Effective mass along ∇x from the ground state's density, in a centred rectangular lattice with plane group cm

In the infinite continuum, H = −∇² + (∇²√ρ)/√ρ has ground state √ρ, where

ρ = 1 + 0.7 C₁ + 0.25 C₂
C₁ = cos x cos y
C₂ = sin 2y

The coordinates are the phases of the reciprocal basis vectors, in which ∇² = ∂x² + 0.5∂y². For small k along ∇x the lowest band is φ|k|². Bound φ = m/m*, which is also a mean-field condensate's superfluid fraction at this density.

Bounds are rounded outwards (lower ones down, upper ones up). Percentages come from the printed numbers.

For periodic u, the state √ρ exp(iκ(x + u)) has energy κ²J, where J = ⟨ρ|∇(x + u)|²⟩ is a mean over the cell. The best u is exact to order κ², so φ = min J. Subdividing the cell proves 0.17 ≤ ρ ≤ 1.83, so φ ≥ 0.17. By Cauchy–Schwarz, any conserved current also gives a lower bound. A uniform one gives φ ≥ 1/⟨1/ρ⟩ ≥ 0.78, and straight streamlines (Leggett) the mean of each line's harmonic mean, φ ≥ 0.85. At fixed x, ρ averages to 1, so no u(x) improves on φ ≤ 1.

Any u has a residual r = ∇·ρ∇(x + u), and correcting it would lower J by exactly ⟨r (−∇·ρ∇)⁻¹ r⟩. Replacing ρ there by its extremes puts the minimum between J − R/0.17 and J − R/1.83, where R = ⟨r (−∇²)⁻¹ r⟩. These five waves are needed, with −∇²f = tf:

wave | t | mean square
f₁ = sin x cos y | 1.5 | 1/4
f₂ = sin x sin y | 1.5 | 1/4
f₃ = sin 2x | 4 | 1/2
f₄ = sin x sin 3y | 5.5 | 1/4
f₅ = sin 2x cos 2y | 6 | 1/4

∇x·∇C₁ = −f₁ and ∇x·∇C₂ = 0. So u = 0 has r = −0.7 f₁ and R = 0.7²×(1/4)/1.5 ≈ 0.08167, giving 0.519 ≤ φ ≤ 0.956, which gains nothing from below. Next vary u in f₁.

−∇·(C₁∇f₁) = (1/2) f₃ + (3/4) f₅
−∇·(C₂∇f₁) = (1/4) f₂ + (5/4) f₄

With coefficient c₁, J = 1 + 0.35 c₁ + 0.375 c₁². Near its minimum, u = −0.47 f₁ has J ≈ 0.9183 and
r = 0.005 f₁ + 0.029375 f₂ + 0.1645 f₃ + 0.146875 f₄ + 0.24675 f₅.
Then R ≈ 0.00705 (its largest parts being 48% from f₃, 36% from f₅ and 14% from f₄), so 0.876 ≤ φ ≤ 0.915. The best u has the symmetry of ∇x·∇ρ, and all such waves up to a cutoff give:

symmetrized waves in u | J ≤ | φ ≥ | φ ≤ | width/(1 − φ) | time
2 with t ≤ 1.5 | 0.919 | 0.878 | 0.915 | 41% | 5 ms
5 with t ≤ 5.5 | 0.914 | 0.894 | 0.912 | 20% | 0.7 ms
11 with t ≤ 12 | 0.9095 | 0.9076 | 0.9094 | 2.0% | 14 ms
28 with t ≤ 25.5 | 0.909014 | 0.908917 | 0.909005 | 0.097% | 2 ms
63 with t ≤ 61.5 | 0.9089856 | 0.9089833 | 0.9089854 | 0.0023% | 11 ms

So 1.1001276 ≤ m*/m ≤ 1.1001303. Second order in ρ − 1 gives 1 − 0.08167, which is provably too high, by about 10% of 1 − φ. Along ∇y, φ lies in [0.9188, 0.9189], so that direction is lighter.

Changing the modulation gives:

ρ | second order | certified φ
1 + 0.35 C₁ + 0.125 C₂ | 0.9796 | [0.9791, 0.9792]
1 + 0.25 C₂ | 1 | 1
1 + 0.7 C₁ | 0.9183 | [0.9111, 0.9112]